Exact dimer ground states of the spin-2 cross-coupled ladder

Each cell n ∈ ℤ has spins aₙ and bₙ of length 2 (ħ = 1), in that order. With Tₙ = aₙ + bₙ,

H = D + λV, D = Σₙ 0.5 Tₙ², V = Σₙ [aₙ₊₁·Tₙ + bₙ₊₁·Tₙ].

Singlets on these dimers have energy 0. Bracket the range −λ₋ ≤ λ ≤ λ₊ in which no state is lower.

Bounds are rounded outwards (lower ones down, upper ones up), but values after ≈ are rounded to the nearest. Percentages come from the printed bounds.

If C is a spin, or a sum of spins, outside a dimer of total spin T, and has length at most ℓ, then −r T²/2 ≤ C·T ≤ ℓ T²/2, with r = 1 for ℓ = ½ and ℓ + 1 otherwise, the triplet being the worst case. H ≥ 0 as long as each dimer's term in D pays for its terms in λV.

For λ > 0, the terms of V, grouped by dimer, obey (aₙ₊₁ + bₙ₊₁)·Tₙ ≥ −5 Tₙ²/2, so λ₊ ≥ 1/5. H is also the sum of the translates of

0.25 T₁² + 0.25 T₂² + λ[a₂·T₁ + b₂·T₁],

which on a₁…b₂ first turns negative at |λ| = 0.5000 for total spin 0, 0.5263 for 1, 0.5882 for 2 and 0.7143 for 3 (and no sooner for any other), so λ₊ ≥ 0.5.

Any state with ⟨λV⟩ < 0 wins once |λ| > ⟨D⟩/|⟨V⟩|. Trial states that gained little or nothing are left out. As a product state that repeats every two cells, point a₁, b₁ up and a₂, b₂ down. Per cell this has ⟨D⟩ = 10 and ⟨V⟩ = −16, so λ₊ ≤ 5/8 ≈ 0.6250. Matrix-product states of bond dimension χ give λ₊ ≤ 9.9767/17.2526 ≤ 0.5783 (χ = 4), 9.9953/17.4383 ≤ 0.5732 (χ = 8) and 9.9997/17.4731 ≤ 0.5723 (χ = 16). Sharing each term among its copies in a cluster, equally or optimally, gives these lower bounds on λ₊:

best cluster tried of each length | equal shares | optimized | short of 0.5723 by | time
a₁…b₂ | 0.4999 | 0.5 | 13% | 0.05 s
a₁…a₃ | 0.333 | 0.5139 | 10% | 0.2 s
a₁…b₃ | 0.523 | 0.555 | 3.0% | 5 s

So 0.555 ≤ λ₊ ≤ 0.5723. The lower bound comes from the row a₁…b₃, and the upper from the state with χ = 16, by separate certificates that are not printed.

For λ < 0, the terms of −V, grouped by dimer, obey −(aₙ₊₁ + bₙ₊₁)·Tₙ ≥ −4 Tₙ²/2, so λ₋ ≥ 1/4. H is also the sum of the translates of

0.25 T₁² + 0.25 T₂² + λ[a₂·T₁ + b₂·T₁],

which on a₁…b₂ first turns negative at |λ| = 0.7500 for total spin 4, 0.6667 for 6, 0.6667 for 7 and 0.6250 for 8 (and no sooner for any other), so λ₋ ≥ 0.625.

As a product state that repeats every cell, point a₁, b₁ up. Per cell this has ⟨D⟩ = 10 and ⟨V⟩ = 16, so λ₋ ≤ 5/8 ≈ 0.6250. So λ₋ = 5/8 exactly.